Lower bounds from smaller clusters, for charges (−2, +5, −1, −2) of masses (10, 5, 1, 1)

Four point charges move in continuous three-dimensional space, with H = Σ pᵢ²/2mᵢ + Σᵢ<ⱼ qᵢqⱼ/rᵢⱼ and ħ = 1. Particles 1 to 4 have charges −2, +5, −1, −2 and masses 10, 5, 1, 1. E is the bottom of the spectrum, at zero total momentum. Labels such as 12 name groups of particles. Bound E by splitting H.

Bounds are rounded outwards (lower ones down, upper ones up). Gaps, and percentages of them, come from the printed numbers.

If H is split into pieces, E is at least the sum of their ground energies. An attraction −g/r with kinetic energy νk²/2, where the momentum k is conjugate to the separation, has the ground energy −g²/(2ν). An isolated pair has ν = 1/mᵢ + 1/mⱼ:
attracting pairs | g | ν | energy alone
12 | 10 | 0.3 | −500/3
23 | 5 | 1.2 | −10.42
24 | 10 | 1.2 | −125/3

Drop the repulsions (13, 14, 34) and divide each particle's kinetic energy equally among its attractions. Rounded down, the pairs get ν₁₂ = 1/6; ν₂₃ = ν₂₄ = 16/15, so E ≥ −½[100/(1/6) + 25/(16/15) + 100/(16/15)] ≥ −358.60. Better, particle 2 gives all to 12. Then ν₁₂ = 0.3; ν₂₃ = ν₂₄ = 1, and E ≥ −½[100/0.3 + 25/1 + 100/1] ≥ −229.17.

At zero total momentum p₁ can be eliminated, and any combination Σcₙpₙ with cⱼ − cᵢ = 1 (and c₁ = 0) is conjugate to the separation of i and j. A semidefinite program picks
k₁₂ = p₂ + 0.382p₃ + 0.472p₄, ν₁₂ = 0.298
k₂₃ = −0.012p₂ + 0.988p₃ + 0.008p₄, ν₂₃ = 1.079
k₂₄ = −0.038p₂ + 0.035p₃ + 0.962p₄, ν₂₄ = 1.115
To three decimals, Σνk² is 0.3p₂² + 1.098p₃² + 1.098p₄² + 0.199p₂·p₃ + 0.2p₂·p₄ + 0.2p₃·p₄, and twice the kinetic energy is 0.3p₂² + 1.1p₃² + 1.1p₄² + 0.2p₂·p₃ + 0.2p₂·p₄ + 0.2p₃·p₄. Unrounded, the latter minus the former is positive semidefinite. So E ≥ −½[100/0.298 + 25/1.079 + 100/1.115] ≥ −224.22.

A triple can also keep part of a repulsion. Each takes a positive part of the kinetic form, which fixes its three ν (rounded here, with their shares of the isolated values; the rest of each is spent in triples that lack that pair). Its energy is at least inf (hφ)/φ for its Hamiltonian h and any φ > 0 (Barta). Here log φ is a polynomial of 255 terms in compactified distances, and Bernstein expansions verify the infimum. With optimized shares:
123: potential −0.9/r₁₂ − 2.1/r₂₃ + 2/r₁₃, with ν₁₂ = 0.02691 (9.0%), ν₂₃ = 0.14642 (12%), ν₁₃ = 0.13169 (12%). Its pair 23 alone would have −15.06, and the triple is above −15.177.
124: potential −9.1/r₁₂ − 8.7/r₂₄ + 4/r₁₄, with ν₁₂ = 0.2730 (91%), ν₂₄ = 0.9835 (82%), ν₁₄ = 0.8869 (81%). Its pair 12 alone would have −151.7, and the triple is above −164.914.
234: potential −2.9/r₂₃ − 1.3/r₂₄ + 2/r₃₄, with ν₂₃ = 0.9363 (78%), ν₂₄ = 0.2110 (18%), ν₃₄ = 0.8849 (44%). Its pair 23 alone would have −4.491, and the triple is above −4.661.
So E ≥ −15.177 − 164.914 − 4.661 ≥ −184.76.

From above, 200 correlated Gaussians give E ≤ −184.22, in ball arithmetic. Relative to that energy:
pieces | E ≥ | gap | seconds
pairs, equal shares | −358.60 | 95% | –
pairs, tuned shares | −229.17 | 24% | –
pairs, mixed momenta | −224.22 | 22% | 0.03
triples | −184.76 | 0.29% | 64
Thus −184.76 ≤ E ≤ −184.22, from the row for triples. Triples close 99% of the gap that pairs leave.

The rest is uncertified. The triples' own trial energies add up to −184.30, so up to about 85% of their gap comes from bounding them, and the rest from the splitting. With the repulsions dropped, the best triples would give about −223. In the Gaussian state the repulsion is 2.58 (13), 21.6 (14) and 2.32 (34), or 66% of the pairs' gap of 40.00. Each triple's mean in that state exceeds its bound. The last column is the loss, relative to |E|, of the best splitting without that triple and its copies.
triple | mean | excess, over all copies | loss without it
123 | −15.055 | 0.122 | 2.8%
124 | −164.606 | 0.308 | 15%
234 | −4.561 | 0.100 | 1.9%

The relaxations' optimal ⟨1/r⟩, beside the Gaussian state's:
pairs | coupling | pairs' optimum | triples' optimum | Gaussians
12 | −10 | 33.6 | 33 | 33.3
13 | +2 | dropped | 1.4 | 1.29
14 | +4 | dropped | 5.5 | 5.41
23 | −5 | 4.63 | 1.5 | 1.29
24 | −10 | 8.97 | 5.6 | 5.58
34 | +2 | dropped | 1.2 | 1.16